An acceptor in a cubic valence band under uniaxial strain

The Luttinger parameters are γ₁ = 1, γ₂ = 0.05 and γ₃ = 0.35. With spin-3/2 matrices J, in effective atomic units, H = 0.5625p² − 0.05Σ_a p_a²J_a² − 0.35Σ_(a<b) p_ap_b(J_aJ_b + J_bJ_a) − 0.25J_z² − 1/r. Enclose E, the lowest level with F_z = L_z + J_z ≡ 3/2 mod 4 and odd parity, in the 3D continuum.

Bounds, including intermediate ones, are rounded outwards (lower ones down, upper ones up); even an exact value may get a small safety margin. Gaps and percentages come from the printed numbers.

The bands' inverse masses are 0.9 and 1.1 along [001], and 0.3 and 1.7 along [111]. At p = 0 the states J_z = 3/2, 1/2, −1/2, −3/2 have energies −0.5625, −0.0625, −0.0625 and −0.5625, so the lowest edge is E₀ = −0.5625. The kinetic energy is ½p·Gp for a 12×12 matrix G, whose symmetric choice has eigenvalues −0.05944 (×4), 1.009 (×4), 1.95 (×2) and 2.15 (×2). The momenta commute, so −0.6iε_abc J_c + 0.4iε_abc J_c³ can be added to G_ab for free, which makes them 0.3 (×8), 2.1 (×2) and 2.7 (×2).

The kinetic energy is at least 0.1495p², and the sector's lowest Coulomb level has n = 2, so E ≥ −1/(2·0.299·2²) − 0.5625 ≥ −0.9806. From above, the trial function r e^(−λr) with nℓ, m, spin = 2p, 0, 3/2 has ⟨H⟩ = 0.48λ² − 0.5λ − 0.5625, and λ = 0.52 gives E ≤ −0.6927.

To prove E ≥ ε, show that H − ε has no negative eigenvalue. For a share t of the kinetic energy, write H − ε = [t(p² + λ²)/2 − 1/r] + W. The bracket is diagonal in the Sturmians, which are Coulomb functions with the common exponent λ and ⟨1/r⟩ = 1. Its entries are tλn − 1, with n = radial nodes + ℓ + 1, so only the first few are negative. W is a sum of squares ‖Xψ‖². Projecting each Xψ on a few Sturmians can only lower it, and leaves a finite matrix (Bazley–Fox).

Now every square is projected on n ≤ N + 1 and ℓ ≤ max ℓ + 1. The upper bound is Rayleigh–Ritz's on n ≤ N, with its own λ, and both are checked in interval arithmetic.
N | max ℓ | functions | λ | t | lower | upper | gap/binding | seconds, given λ
2 | 1 | 3 | 1.3 | 0.28 | −0.805 | −0.698 | 0.68 | 0.09
3 | 2 | 6 | 1.1 | 0.29 | −0.740 | −0.704 | 0.23 | 0.1
4 | 3 | 16 | 1.1 | 0.27 | −0.7274 | −0.7161 | 0.071 | 0.2
6 | 5 | 47 | 1.1 | 0.26 | −0.7223 | −0.72032 | 0.012 | 0.2
8 | 6 | 89 | 1.5 | 0.14 | −0.72125 | −0.72073 | 0.0033 | 0.2
11 | 7 | 212 | 1.5 | 0.14 | −0.721023 | −0.720949 | 4.7e-4 | 0.4
15 | 8 | 356 | 2 | 0.079 | −0.720989 | −0.720964 | 1.6e-4 | 0.9
19 | 9 | 690 | 2 | 0.079 | −0.7209769 | −0.7209737 | 2.0e-5 | 2
The binding energy obeys 0.1584737 ≤ E₀ − E ≤ 0.1584769, and relative gaps use its lower end. The earlier lower bound falls short of the best upper one by 164% (G's least eigenvalue).

At N = 11 and ε = −0.721023, W = ½p·(G − 0.14)p + diag(0.001023, 0.501023, 0.501023, 0.001023).

Keeping only the lowest angular momenta, at N = 11 and the same λ, with t searched afresh:
max ℓ | its weight in ψ at N = 19 (uncertified) | lower | upper
1 | 0.9776 | −0.814 | −0.704
3 | 0.0205 | −0.7230 | −0.7196
5 | 0.0018 | −0.72120 | −0.72084

The best Ritz function's moments (uncertified), with the first trial's in brackets, are ⟨1/r⟩ ≈ 0.378 (0.260), ⟨r⟩ ≈ 3.51 (4.81), ⟨p²⟩ ≈ 0.616 (0.270), ⟨J_z⟩ ≈ 1.28 (1.50) and ⟨J_z²⟩ ≈ 2.13 (2.25).

Varying the coefficient of J_z²:
coefficient of J_z² | E₀ | binding at least | at most
0 | 0 | 0.26844 | 0.26854
−0.125 | −9/32 | 0.18610 | 0.18616
−0.25 | −0.5625 | 0.15847 | 0.15848
−0.5 | −1.125 | 0.14360 | 0.14361
−1 | −2.25 | 0.13678 | 0.13679

The sector's lowest level of H + gJ_z² is concave in g, and its slope is the mean ⟨J_z²⟩. So the chords between lower bounds at ±g and E ≤ −0.7209737 enclose that mean.
g | lower at g | lower at −g | mean ≥ | ≤
0.07 | −0.5751111 | −0.8718347 | 2.083 | 2.156
0.007 | −0.7061051 | −0.7358963 | 2.1240 | 2.1318
0.0008 | −0.7192748 | −0.7226796 | 2.1236 | 2.1324